Single positivity conditions for spinless fermions on a square with a triangular roof

The c are fermion operators, and n = c†c. There are N particles. Enclose the lowest eigenvalue E₀ of
  (a) H = 6n₁n₂ + 4n₁n₄ + 6n₁n₅ + 4n₂n₃ + 6n₂n₅ + 4n₃n₄ − (c†₁c₂ + c†₁c₄ − c†₁c₅ + c†₂c₃ − c†₂c₅ − c†₃c₄ + h.c.); N = 3
  (b) H = 4n₁n₂ + 2n₁n₄ + 4n₁n₅ + 2n₂n₃ + 4n₂n₅ + 2n₃n₄ − (c†₁c₂ + c†₁c₄ + c†₁c₅ + c†₂c₃ + c†₂c₅ + c†₃c₄ + h.c.); N = 3

Bounds are rounded outwards (lower ones down, upper ones up). Percentages come from the rounded numbers as printed.

(a) H is unchanged by complex conjugation and the site permutation (1 2)(3 4). Average the ground state over the group that these generate, and write ≃ between operators that then have equal means. Then H ≃ −2c†₁c₂ − 4c†₁c₄ + 4c†₁c₅ + 2c†₃c₄ + 6n₁n₂ + 8n₁n₄ + 12n₁n₅ + 4n₃n₄. The aim is to write this as a constant plus positive multiples of operators P with ⟨P⟩ ≥ 0. Below, |A|² is A†A. The standard conditions D, Q and G are A†A for A made of cc, c†c† and c†c, while T1 and T2 are A†A + AA† for ccc and c†cc.

With inequalities on single sites and bonds, the operators are
  P₁ = Σn − 3 ≃ −3 + 2n₁ + 2n₃ + n₅ (mean 0)
  P₂ = n₁n₂ (D)
  P₃ = (1 − n₁)(1 − n₂) = 1 − n₁ − n₂ + n₁n₂ ≃ 1 − 2n₁ + n₁n₂ (Q)
  P₄ = |n₁(1 − n₂) − c†₁c₂|² = n₁ + n₂ − 2n₁n₂ − (c†₁c₂ + h.c.) ≃ 2n₁ − 2c†₁c₂ − 2n₁n₂
  P₅ = (1 − n₁)(1 − n₄) = 1 − n₁ − n₄ + n₁n₄ ≃ 1 − n₁ − n₃ + n₁n₄ (Q)
  P₆ = |n₁(1 − n₄) − c†₁c₄|² = n₁ + n₄ − 2n₁n₄ − (c†₁c₄ + h.c.) ≃ n₁ + n₃ − 2c†₁c₄ − 2n₁n₄
  P₇ = n₁n₅ (D)
  P₈ = (1 − n₁)(1 − n₅) = 1 − n₁ − n₅ + n₁n₅ (Q)
  P₉ = |n₁(1 − n₅) + c†₁c₅|² = n₁ + n₅ − 2n₁n₅ + (c†₁c₅ + h.c.) ≃ n₁ + n₅ + 2c†₁c₅ − 2n₁n₅
  P₁₀ = (1 − n₃)(1 − n₄) = 1 − n₃ − n₄ + n₃n₄ ≃ 1 − 2n₃ + n₃n₄ (Q)
  P₁₁ = |n₃(1 − n₄) + c†₃c₄|² = n₃ + n₄ − 2n₃n₄ + (c†₃c₄ + h.c.) ≃ 2n₃ + 2c†₃c₄ − 2n₃n₄
Then H ≃ 10P₁ + 7P₂ + P₃ + P₄ + 12P₅ + 2P₆ + 4P₇ + 12P₈ + 2P₉ + 6P₁₀ + P₁₁ − 1, so E₀ ≥ −1.

Allowing triangles too, the new operators are
  P₁₂ = |2n₁(1 − n₄) − c†₁c₄|² = 4n₁ + n₄ − 5n₁n₄ − (2c†₁c₄ + h.c.) ≃ 4n₁ + n₃ − 4c†₁c₄ − 5n₁n₄
  P₁₃ = |5n₁(1 − n₅) + c†₁c₅|² = 25n₁ + n₅ − 26n₁n₅ + (5c†₁c₅ + h.c.) ≃ 25n₁ + n₅ + 10c†₁c₅ − 26n₁n₅
  P₁₄ = |c†₁ + c†₂ − 2c†₅|² = 6 − n₁ − n₂ − 4n₅ − (c†₁c₂ − 2c†₁c₅ − 2c†₂c₅ + h.c.) ≃ 6 − 2n₁ − 4n₅ − 2c†₁c₂ + 8c†₁c₅
  P₁₅ = n₁n₂n₅ + (1 − n₁)(1 − n₂)(1 − n₅) = 1 − n₁ − n₂ − n₅ + n₁n₂ + n₁n₅ + n₂n₅ ≃ 1 − 2n₁ − n₅ + n₁n₂ + 2n₁n₅ (T1)
Then 113H ≃ 1176P₁ + 84P₄ + 1402P₅ + 134P₆ + 236P₈ + 678P₁₀ + 113P₁₁ + 46P₁₂ + 22P₁₃ + 29P₁₄ + 846P₁₅ + 192, so E₀ ≥ 192/113 ≥ 1.6991.

For an upper bound, take the state (unnormalized; a ket lists its sites' occupations, and its own creation operators stand in the order of those sites):
  2|10110⟩ + 3|10101⟩ − |10011⟩ + 2|01110⟩ + |01101⟩ − 3|01011⟩ − 7|00111⟩ on sites 1, 2, 3, 4 and 5, with ⟨c†₁c₂⟩ = ⟨n₁n₅⟩ = ⟨n₂n₅⟩ = 10/77, ⟨c†₁c₄⟩ = ⟨c†₂c₃⟩ = 3/11, ⟨c†₁c₅⟩ = ⟨c†₂c₅⟩ = −2/11, ⟨c†₃c₄⟩ = −6/77, ⟨n₁n₂⟩ = 0, ⟨n₁n₄⟩ = ⟨n₂n₃⟩ = 5/77, ⟨n₃n₄⟩ = 57/77
This gives −2·(10/77) − 4·(3/11) + 4·(−2/11) + 2·(−6/77) = −172/77 from the hopping and 8·(5/77) + 12·(10/77) + 4·(57/77) = 388/77 from the interaction. So ⟨H⟩ = 216/77 ≤ 2.8052.

Hence 1.6991 ≤ E₀ ≤ 2.8052, a gap of 50% of the energy that the trial state gains by hopping (2.234). Numerically (uncertified) E₀ ≈ 2.7032, so the lower bound has 91% of the slack.

(b) Average as before. Then H ≃ −2c†₁c₂ − 4c†₁c₄ − 4c†₁c₅ − 2c†₃c₄ + 4n₁n₂ + 4n₁n₄ + 8n₁n₅ + 2n₃n₄.

With inequalities on single sites and bonds, the operators are
  P₁ = Σn − 3 ≃ −3 + 2n₁ + 2n₃ + n₅ (mean 0)
  P₂ = n₁n₂ (D)
  P₃ = (1 − n₁)(1 − n₂) = 1 − n₁ − n₂ + n₁n₂ ≃ 1 − 2n₁ + n₁n₂ (Q)
  P₄ = |n₁(1 − n₂) − c†₁c₂|² = n₁ + n₂ − 2n₁n₂ − (c†₁c₂ + h.c.) ≃ 2n₁ − 2c†₁c₂ − 2n₁n₂
  P₅ = (1 − n₁)(1 − n₄) = 1 − n₁ − n₄ + n₁n₄ ≃ 1 − n₁ − n₃ + n₁n₄ (Q)
  P₆ = |n₁(1 − n₄) − c†₁c₄|² = n₁ + n₄ − 2n₁n₄ − (c†₁c₄ + h.c.) ≃ n₁ + n₃ − 2c†₁c₄ − 2n₁n₄
  P₇ = n₁n₅ (D)
  P₈ = (1 − n₁)(1 − n₅) = 1 − n₁ − n₅ + n₁n₅ (Q)
  P₉ = |n₁(1 − n₅) − c†₁c₅|² = n₁ + n₅ − 2n₁n₅ − (c†₁c₅ + h.c.) ≃ n₁ + n₅ − 2c†₁c₅ − 2n₁n₅
  P₁₀ = (1 − n₃)(1 − n₄) = 1 − n₃ − n₄ + n₃n₄ ≃ 1 − 2n₃ + n₃n₄ (Q)
  P₁₁ = |n₃(1 − n₄) − c†₃c₄|² = n₃ + n₄ − 2n₃n₄ − (c†₃c₄ + h.c.) ≃ 2n₃ − 2c†₃c₄ − 2n₃n₄
Then H ≃ 6P₁ + 5P₂ + P₃ + P₄ + 8P₅ + 2P₆ + 4P₇ + 8P₈ + 2P₉ + 4P₁₀ + P₁₁ − 3, so E₀ ≥ −3.

Allowing triangles too, the new operators are
  P₁₂ = |2n₁(1 − n₄) − c†₁c₄|² = 4n₁ + n₄ − 5n₁n₄ − (2c†₁c₄ + h.c.) ≃ 4n₁ + n₃ − 4c†₁c₄ − 5n₁n₄
  P₁₃ = |5n₁(1 − n₅) − c†₁c₅|² = 25n₁ + n₅ − 26n₁n₅ − (5c†₁c₅ + h.c.) ≃ 25n₁ + n₅ − 10c†₁c₅ − 26n₁n₅
  P₁₄ = |c†₁ + c†₂ + 2c†₅|² = 6 − n₁ − n₂ − 4n₅ − (c†₁c₂ + 2c†₁c₅ + 2c†₂c₅ + h.c.) ≃ 6 − 2n₁ − 4n₅ − 2c†₁c₂ − 8c†₁c₅
  P₁₅ = n₁n₂n₅ + (1 − n₁)(1 − n₂)(1 − n₅) = 1 − n₁ − n₂ − n₅ + n₁n₂ + n₁n₅ + n₂n₅ ≃ 1 − 2n₁ − n₅ + n₁n₂ + 2n₁n₅ (T1)
Then 25H ≃ 164P₁ + 4P₂ + 15P₄ + 214P₅ + 22P₆ + 100P₁₀ + 25P₁₁ + 14P₁₂ + 2P₁₃ + 10P₁₄ + 126P₁₅ − 8, so E₀ ≥ −0.32.

For an upper bound, take the state:
  |11100⟩ + |11010⟩ + 3|10110⟩ − 2|10101⟩ + 3|01110⟩ + 2|01011⟩ + 6|00111⟩ on sites 1, 2, 3, 4 and 5, with ⟨c†₁c₂⟩ = 9/64, ⟨c†₁c₄⟩ = ⟨c†₂c₃⟩ = 15/64, ⟨c†₁c₅⟩ = ⟨c†₂c₅⟩ = 5/16, ⟨c†₃c₄⟩ = 1/64, ⟨n₁n₂⟩ = 1/32, ⟨n₁n₄⟩ = ⟨n₂n₃⟩ = 5/32, ⟨n₁n₅⟩ = ⟨n₂n₅⟩ = 1/16, ⟨n₃n₄⟩ = 27/32
This gives −2·(9/64) − 4·(15/64) − 4·(5/16) − 2·(1/64) = −5/2 from the hopping and 4·(1/32) + 4·(5/32) + 8·(1/16) + 2·(27/32) = 47/16 from the interaction. So ⟨H⟩ = 7/16 = 0.4375.

Hence −0.32 ≤ E₀ ≤ 0.4375, a gap of 30% of the energy that the trial state gains by hopping (2.5). Numerically E₀ ≈ 0.4017, so the lower bound has 95% of the slack.